Electron capture from hydrogen (n = 3) into B⁴⁺ (n = 12)

An electron in ℝ³ has H = −½Δ − 5/r_A − 1/r_B in atomic units, with A and B fixed R apart. In ξ = (r_A+r_B)/R and η = (r_B−r_A)/R, the level 12oδ of BH⁵⁺ has axial angular momentum m = 2, no node in ξ and 9 nodes in η, and 13qδ has one more in η (the names are those of the united atom). How close do their energies E come for 90 ≤ R ≤ 150?

Bounds are rounded outwards (lower ones down, upper ones up). Percentages and the tables' bounds on the gap come from the printed numbers.

A's n = 12 parabolic state with n₁ = 0, n₂ = 9 has E ≈ −0.08681 − 1/R − 162/(5R²) − 987.8/R³, and B's n = 3 state with n₂ = 0 has E ≈ −1/18 − 5/R + 180/R³. To order 1/R these uncertified curves meet at 4/(1/32) = 128, and with all their terms at 116. Their combinations have 9 + 0 = 9 or 10 nodes in η.

With E = −2p²/R², 2r_Ar_B(H−E) is the sum of X = −∂(ξ²−1)∂ + 4/(ξ²−1) + p²(ξ²−1) − 6Rξ on ξ > 1 and Y = −∂(1−η²)∂ + 4/(1−η²) + p²(1−η²) − 4Rη on |η| < 1. Both levels use X's lowest eigenvalue α, with Y's tenth or eleventh β. Those never coincide, so 12oδ and 13qδ can't cross. As α + β grows with p and vanishes at a level, the level is above a trial energy exactly when α + β > 0 there. On Laguerre and Legendre series, X and Y are diagonal plus a sum of squares. Dropping the squares beyond a cut gives exact floors under α and β, and zeroing the coefficients beyond it gives ceilings.
At R = 115.66108 and p = 25.70246, 12oδ has α ≤ −581.9714 and β ≤ 581.9713, so α + β ≤ −0.0001, and 13qδ has α ≥ −581.97147 and β ≥ 581.97152, so α + β ≥ 0.00005. In Y, 660.6(1−η²) − 462.6η crests at η = −0.35 with the value 741.6, 159.6 above 12oδ's β ≈ 582.0, so the electron has to tunnel from B to A.

At 115.66108, cuts at N Laguerre and L Legendre terms give:
N | L | 12oδ | 13qδ | apart by at least | time
2 | 29 | [−0.121, −0.098] | [−0.109, −0.095] | overlap | 20 ms
3 | 32 | [−0.1008, −0.0987] | [−0.0990, −0.0983] | overlap | 20 ms
3 | 35 | [−0.09891, −0.09876] | [−0.09891, −0.09874] | overlap | 20 ms
4 | 38 | [−0.0987676, −0.0987653] | [−0.0987669, −0.0987650] | overlap | 20 ms
5 | 41 | [−0.098765482, −0.098765463] | [−0.098765414, −0.098765396] | 0.000000049 | 30 ms
6 | 45 | [−0.0987654659, −0.0987654657] | [−0.0987653983, −0.0987653982] | 0.0000000674 | 20 ms

From 90 to 150 the two trade places. The last column has each one's probability (uncertified) of being on B's side of the crest in Y's potential.
R | 12oδ | 13qδ | gap ≤ | on B
90 | [−0.1112, −0.1111] | [−0.1042, −0.1041] | 0.0071 | >0.99, <0.01
115.6605 | [−0.09876566, −0.09876565] | [−0.09876551, −0.09876550] | 1.6×10⁻⁷ | 0.95, 0.05
115.6609 | [−0.098765519, −0.098765518] | [−0.098765439, −0.098765438] | 8.1×10⁻⁸ | 0.76, 0.24
115.66108 | [−0.09876546578, −0.09876546577] | [−0.09876539823, −0.09876539822] | 6.76×10⁻⁸ | 0.50, 0.50
115.6613 | [−0.098765418, −0.098765417] | [−0.098765333, −0.098765332] | 8.6×10⁻⁸ | 0.20, 0.80
115.6618 | [−0.09876534, −0.09876533] | [−0.09876516, −0.09876515] | 1.9×10⁻⁷ | 0.04, 0.96
150 | [−0.0953, −0.0952] | [−0.0889, −0.0888] | 0.0065 | <0.01, >0.99

A table says nothing between its rows, but the product RE falls as R grows, by the virial theorem. So on a stretch [x, y] the gap is at least (y × 13qδ's floor at y − x × 12oδ's ceiling at x)/y. For instance,
on [140.9, 150], (140.9×0.0959 − 150×0.0889)/150 ≥ 0.00118;
on [134.3, 140.9], (134.3×0.0965 − 140.9×0.0911)/140.9 ≥ 0.000879;
on [129.4, 134.3], (129.4×0.097 − 134.3×0.0928)/134.3 ≥ 0.000660;
on [115.661089, 115.661126], (115.661089×0.098765463 − 115.661126×0.098765386)/115.661126 ≥ 4.54×10⁻⁸;
on [115.661053, 115.661089], (115.661053×0.098765472 − 115.661089×0.098765396)/115.661089 ≥ 4.52×10⁻⁸;
on [115.661015, 115.661053], (115.661015×0.098765483 − 115.661053×0.098765406)/115.661053 ≥ 4.45×10⁻⁸;
on [93.7, 99.6], (93.7×0.1089 − 99.6×0.1017)/99.6 ≥ 0.000749;
on [90, 93.7], (90×0.1111 − 93.7×0.1031)/93.7 ≥ 0.00361.
91 stretches prove a gap of at least 4.00×10⁻⁸, 122 stretches (3.7 s) prove 6.20×10⁻⁸, and 190 stretches (5.4 s) prove 6.65×10⁻⁸. So the least gap is in [6.65×10⁻⁸, 6.76×10⁻⁸], which fixes it to 1.7%; its top end is 0.00012% of hydrogen's n = 3 binding energy.

The slopes of the two series differ by 4/R² − 64.8/R³ − 3504/R⁴ = 0.000236 at R = 116. With that, Landau–Zener theory (no bound) gives even odds of capture in one passage at the radial speed π(6.76×10⁻⁸)²/(2 ln 2 × 0.000236) = 4.4×10⁻¹¹.